Quantum Max Cut on a graph with 12 vertices and 24 edges, with weights

On 12 qubits, hᵢⱼ = (1 − SWAPᵢⱼ)/2 projects on a singlet. Bound the top eigenvalue λ of Σ w hᵢⱼ over the 24 edges:
w = 3 on 2–3, 2–5, 8–9, 8–12
w = 2 on 1–2, 3–6, 5–6, 7–8, 9–11, 11–12
w = 1 on 1–4, 1–11, 2–4, 3–4, 3–5, 4–5, 4–6, 6–7, 7–10, 8–10, 9–10, 9–12, 10–11, 10–12

Bounds are rounded outwards (lower ones down, upper ones up). Percentages come from the printed bounds, and the share of λ that the matching achieves is rounded down.

Any state's score bounds λ from below. A maximum cut, {1,3,5,7,9,12} | {2,4,6,8,10,11}, misses 2–4, 3–5, 4–6, 8–10, 9–12, 10–11, and scores 32/2 as a product state. Singlets on the matching 1–4, 2–5, 3–6, 7–10, 8–12, 9–11 leave 1/4 on the other edges, and score 12 + 26/4 = 18.5.

From above, a star of d edges has Σh ≤ (d+1)/2, so the positive parts of 2⟨h⟩ − 1 form a fractional matching. Its dual, yᵢ + yⱼ ≥ w with y = 5/2 on {8}, 2 on {2}, 3/2 on {11}, 1 on {1,3,5,6} and 1/2 on {7,9,10,12} (0 elsewhere), gives λ ≤ (38 + 12)/2 = 25.

Squares of Hermitian operators are nonnegative, and expand by h² = h and {hᵢⱼ, hᵢₖ} = (hᵢⱼ + hᵢₖ − hⱼₖ)/2. Images are under the 8 symmetries generated by (9 12), (3 5) and (1 7)(2 8)(3 9)(4 10)(5 12)(6 11).
  (9 − 4h₁,₂ − 6h₁,₄ − 3h₁,₁₁)² = 81 − 38h₁,₂ − 51h₁,₄ − 30h₁,₁₁ − 12h₂,₄ − 6h₂,₁₁ − 9h₄,₁₁, weight 14, 2 images
  (9 − 3h₁,₂ − 5(h₂,₃ + h₂,₅) − h₂,₄)² = 81 − 28.5h₁,₂ − 42.5(h₂,₃ + h₂,₅) − 10.5h₂,₄ − 7.5(h₁,₃ + h₁,₅) − 1.5h₁,₄ − 2.5(h₃,₄ + h₄,₅) − 12.5h₃,₅, weight 35, 2 images
  (9 − 5(h₂,₃ + h₃,₅ + h₃,₆) − 3h₃,₄)² = 81 − 32.5(h₂,₃ + h₃,₅ + h₃,₆) − 22.5h₃,₄ − 7.5(h₂,₄ + h₄,₅ + h₄,₆) − 12.5(h₂,₅ + h₂,₆ + h₅,₆), weight 18, 4 images
  (9 − 2h₁,₁₁ − 5(h₉,₁₁ + h₁₁,₁₂) − 3h₁₀,₁₁)² = 81 − 19h₁,₁₁ − 40(h₉,₁₁ + h₁₁,₁₂) − 27h₁₀,₁₁ − 5(h₁,₉ + h₁,₁₂) − 3h₁,₁₀ − 7.5(h₉,₁₀ + h₁₀,₁₂) − 12.5h₉,₁₂, weight 18, 2 images
The weighted sum is ≥ 0, with constant 2×14×81 + 2×35×81 + 4×18×81 + 2×18×81 = 16686. Dropping non-edges, each coefficient of −h should reach 765w:
  1–2, 7–8: 14×38 + 35×28.5 = 1529.5, short by 0.5 each
  1–4, 7–10: 14×51 + 35×1.5 = 766.5
  1–11, 6–7: 14×30 + 18×19 = 762, short by 3 each
  2–3, 2–5, 8–9, 8–12: 35×42.5 + 18×32.5 + 18×12.5 = 2297.5
  2–4, 8–10: 14×12 + 35×10.5 + 2×18×7.5 = 805.5
  3–4, 4–5, 9–10, 10–12: 35×2.5 + 18×22.5 + 2×18×7.5 = 762.5, short by 2.5 each
  3–5, 9–12: 35×12.5 + 2×18×32.5 + 18×12.5 = 1832.5
  3–6, 5–6, 9–11, 11–12: 18×32.5 + 18×12.5 + 18×40 = 1530
  4–6, 10–11: 2×18×7.5 + 18×27 = 756, short by 9 each
Since h ≤ 1, λ ≤ (16686 + 35)/765 < 21.8576.

Diagonalization certifies 21.17178 ≤ λ ≤ 21.17179. Measured from the lower end, the stars are 18% off and these squares 3.2%. At level k of a hierarchy, a semidefinite program finds the best sum of squares of degree-k polynomials in Paulis or swaps:
  Pauli level 1 (26 moments): λ ≤ 29.0001, 37% off
  swap level 1 (430 moments, 0.2 s): λ ≤ 21.2843, 0.53% off
  Pauli level 2 (430 moments, 0.4 s): λ ≤ 21.1928, 0.099% off
  swap level 1 plus products of two edges (2047 moments, 6 s): λ ≤ 21.17179, <0.001% off

Uncertified ⟨h⟩ at swap level 1 (in brackets, the top eigenstate), for one edge of each symmetry class: 0.54 (0.53) on 1–2, 0.84 (0.88) on 1–4, 0.47 (0.40) on 1–11, 0.70 (0.71) on 2–3, 0.04 (0.05) on 2–4, 0.51 (0.49) on 3–4, 0.00 (0.00) on 3–5, 0.71 (0.73) on 3–6, 0.10 (0.09) on 4–6. The relaxation puts 4.016 on the 10 pairs within {2…6}, where a total spin ≥ 1/2 allows (5 − 1)(5 + 3)/8 = 4. That constraint with its symmetry images gives 21.2750, closing 8% of the gap.

Total spin 6 scores 0. For each lower total spin S, the top eigenvalue, and its bound from swap level 1 with ⟨hS²⟩ = S(S+1)⟨h⟩ imposed:
  S = 5, irrep [11,1], dimension 12 − 1 = 11: x/2 ≈ 6.406, where x³ − 24x² + 173x − 380 = 0; bound 6.504
  S = 4, irrep [10,2], dimension 66 − 12 = 54: 12.724; bound 12.778
  S = 3, irrep [9,3], dimension 220 − 66 = 154: 16.187; bound 16.740
  S = 2, irrep [8,4], dimension 495 − 220 = 275: 19.302; bound 19.450
  S = 1, irrep [7,5], dimension 792 − 495 = 297: 20.320; bound 20.709
  S = 0, irrep [6,6], dimension 924 − 792 = 132: 21.172; bound 21.279
Only S = 0 has a bound reaching λ.

By the printed squares alone, the matching achieves 18.5/21.8576 ≥ 84.6% of λ.